Ising model on the hexagonal diamond lattice, with J₁, J₁′, J₂, W and h

The infinite hexagonal diamond lattice has sites (1,0,−1), (0,0,0), (0,0,3), (1,0,4), repeated with periods (1,1,0), (−1,2,0) and (0,0,8), with metric R² = 8x² + 8xy + 8y² + z². Each site has a spin σ = ±1, and H = Σ J σᵢσⱼ + Σ W σᵢσⱼσₖ − Σ h σᵢ, counting each pair once, with couplings labelled by symmetry class. W acts on every image of the triangle (1,0,−1), (0,0,0), (1,1,0) (3 per site).

class | R² | example | pairs per site
1 | 9 | (1,0,−1) to (0,0,0), Δz = ±1 | 3/2
1′ | 9 | (0,0,0) to (0,0,3), Δz = ±3 | 1/2
2 | 24 | (0,0,0) to (1,1,0), Δz = 0 | 3

Bound the ground-state energy per site, E₀, for (J₁, J₁′, J₂, W, h) = (3, −1, 2, 1, 8), (3, 1, 1, 1, 6) and (4, −2, 1, 2, 10).

With spatial averages M = ⟨σ⟩, C = ⟨σᵢσⱼ⟩ and T = ⟨σᵢσⱼσₖ⟩, the energy per site is E = (3/2)J₁C₁ + (1/2)J₁′C₁′ + 3J₂C₂ + 3WT − hM. An inequality that holds in every state of a small cluster can be averaged over all the cluster's symmetry images. That makes it a linear constraint on these moments in any configuration, periodic or not. Below, a, b, c, … are the values on a cluster's sites, in order, and brackets give the classes of their pairs. Each step adds a constraint that the last optimum violates, and minimizes E again. The steps were picked from a wider search, with the final certificate known.

For (3, −1, 2, 1, 8), E = −8M + (9/2)C₁ − (1/2)C₁′ + 6C₂ + 3T. Term by term, E ≥ −22 at the moments (M, C₁, C₁′, C₂, T) = (1, −1, 1, −1, −1).
On the pair a (0,0,0), b (1,1,0) [in class 2], L₁ = ⟨(1−a)(1−b)⟩ = 1 − 2M + C₂ ≥ 0. It was −2 at the last optimum; now linear programming gives E ≥ −14 at (0, −1, 1, −1, −1).
On the triangle a (1,0,−1), b (0,0,0), c (1,1,0) [ab, ac in class 1; bc in 2], ⟨(a+b+c)²⟩ = 3 + 4C₁ + 2C₂ ≥ 1, as the sum is odd, so L₂ = 1 + 2C₁ + C₂ ≥ 0. It was −2; now E ≥ −10 at (1, −1, 1, 1, −1).
On (1,0,−1), (0,0,0) [in class 1], L₃ = ⟨(1−a)(1−b)⟩ = 1 − 2M + C₁ ≥ 0. It was −2; now E ≥ −29/3 at (1/3, −1/3, 1, −1/3, −1).
On the tetrahedron a (1,0,−1), b (2,−1,0), c (0,0,0), d (1,1,0) [ab, ac, ad in 1; bc, bd, cd in 2], ⟨(a+b+c+d−1)²⟩ = 5 − 8M + 6C₁ + 6C₂ ≥ 1, so L₄ = 2 − 4M + 3C₁ + 3C₂ ≥ 0. It was −4/3; now E ≥ −8 at (0, 1/3, 1, −1, −1).
On (2,−1,0), (0,0,0), (1,1,0) [all pairs in class 2], (a+b+c)² ≥ 1 gives L₅ = 1 + 3C₂ ≥ 0. It was −2; now E ≥ −23/3 at (1/3, 1/9, 1, −1/3, −1).
On (1,0,−1), (0,0,0), (1,1,0) [ab, ac in 1; bc in 2; abc in T], L₆ = ⟨(1+a)(1−b)(1−c)⟩ = 1 − M − 2C₁ + C₂ + T ≥ 0. It was −8/9; now E ≥ −123/17 at (7/17, −3/17, 1, 1/17, −1).
On (1,0,−1), (0,0,0), (1,1,0) [bc in class 2; abc in T], ⟨(1−a)(1−b)(1+c) + (1−a)(1+b)(1−c)⟩ = 2 − 2M − 2C₂ + 2T, so L₇ = 1 − M − C₂ + T ≥ 0. It was −8/17; now E ≥ −36/5 at (1/5, −1/5, 1, −1/5, −1).
On the tetrahedron a (1,0,−1), b (2,−1,0), c (0,0,0), d (1,1,0) [bc, bd, cd in class 2; abc, abd, acd in T], ⟨(1+a)(1−b)(1−c)(1−d) + (1+a)(1+b)(1+c)(1+d)⟩ = 2 + 2M + 6C₂ + 6T, so L₈ = 1 + M + 3C₂ + 3T ≥ 0. It was −12/5; now E ≥ −6 at (1/2, 0, 1, 0, −1/2).
The certificate is E + 6 = (7/4)L₄ + (3/8)L₆ + (9/8)L₇ + (1/2)L₈ + (1/2)(1 − C₁′), in which no term is negative. From above, a search of periodic cells suggests σ = −1 only at (0,2,−1), (0,0,0), (0,0,3), (0,2,4), with periods (0,0,8), (2,2,0), (−2,4,0) (16-site cell). Per cell 12 of 24, 0 of 8 and 24 of 48 pairs are antiparallel, which matches the optimum, so E₀ = −6.
Relative to the ordering energy (a uniformly random configuration’s energy minus this one’s), 6, the gap went 267%, 133%, 67%, 61%, 33%, 28%, 21%, 20%, 0, and dropping one constraint reopens it to 17% (L₄) or 20% (L₈). Dropping just L₆ or L₇ costs nothing. For general couplings the multipliers are (J₁ + 2J₂ − W + h)/8 on L₄, (6J₂ + 3h − 9J₁ − 3W)/16 on L₆, (3J₁ − 18J₂ + 21W + 3h)/16 on L₇, (J₁ + 2J₂ + 5W − h)/8 on L₈ and −J₁′/2 on (1 − C₁′). Varying W alone, the proof holds for 1/5 ≤ W ≤ 3. Above 3 the structure is beaten by σ = −1 only where x − y ≡ 0, 4 mod 9 (12-site cell), with moments (1/3, −1/3, 1, 1/9, −5/9).

For (3, 1, 1, 1, 6), E = −6M + (9/2)C₁ + (1/2)C₁′ + 3C₂ + 3T. With L₁ to L₈, E ≥ −28/5 at (1/5, −3/5, −1, 1/5, −3/5).
On (0,0,0), (0,0,3) [in class 1′], L₉ = ⟨(1−a)(1−b)⟩ = 1 − 2M + C₁′ ≥ 0. It was −2/5; now E ≥ −27/5 at (1/5, −3/5, −3/5, 1/5, −3/5).
On a cluster of 10 sites, optimized weights (not listed), checked on all 2¹⁰ states, give L₁₀ = 6 + 4M + 5C₁ + C₂ + 8T ≥ 0. It was −4/5; now E ≥ −21/4 at (1/4, −1/2, −1/2, 1/6, −7/12).
The certificate is E + 21/4 = (19/16)L₄ + (9/8)L₇ + (1/8)L₈ + (1/2)L₉ + (3/16)L₁₀. Take σ = −1 only at (0,2,−1), (0,5,−1), (1,6,−1), (0,0,0), (3,0,0), (4,1,0), (0,3,3), (1,4,3), (0,6,3), (1,0,4), (4,0,4), (2,1,4), with periods (1,1,8), (−1,−1,8), (6,−6,0) (32-site cell). Per cell 36 of 48, 12 of 16 and 40 of 96 pairs are antiparallel, which matches the optimum, so E₀ = −21/4.
Relative to the ordering energy, 21/4, the gap went 6.7%, 2.9%, 0, and dropping one constraint reopens it to 1.7% (L₄), 3.6% (L₈), 4.8% (L₉) or 2.9% (L₁₀). Dropping just L₇ costs nothing. For general couplings the multipliers are (9J₁ − 5J₁′ + 10J₂ − 5W + 5h)/48 on L₄, (9W + 3h − 3J₁ − 3J₁′ − 6J₂)/8 on L₇, (14J₂ + 11W + h − 9J₁ − J₁′)/24 on L₈, J₁′/2 on L₉ and (3J₁ + J₁′ − 2J₂ + W − h)/16 on L₁₀. Varying W alone, the proof holds for 8/11 ≤ W ≤ 62/5.

For (4, −2, 1, 2, 10), E = −10M + 6C₁ − C₁′ + 3C₂ + 6T. With L₁ to L₁₀, E ≥ −19/2 at (1/4, −1/2, 1, 1/6, −7/12).
The certificate is E + 19/2 = (43/24)L₄ + (15/4)L₇ + (5/12)L₈ + (1/8)L₁₀ + (1 − C₁′). Take σ = −1 only where 2x − 5y ≡ 0, 3, 11, 14, 15, 23 mod 24 (32-site cell). Per cell 36 of 48, 0 of 16 and 40 of 96 pairs are antiparallel, which matches the optimum, so E₀ = −19/2.
Relative to the ordering energy, 19/2, dropping one constraint reopens the gap to 11% (L₇), 6.6% (L₈) or 1.1% (L₁₀). Dropping just L₄ costs nothing. The simpler choice of σ = −1 only where x − y ≡ 0, 4 mod 9 (12-site cell) has moments (1/3, −1/3, 1, 1/9, −5/9), so the certificate's nonzero term is L₁₀ = 4/3, and it lies (1/8)·(4/3) = 1/6 above the lower bound.

The searches whose results were kept took 1 s.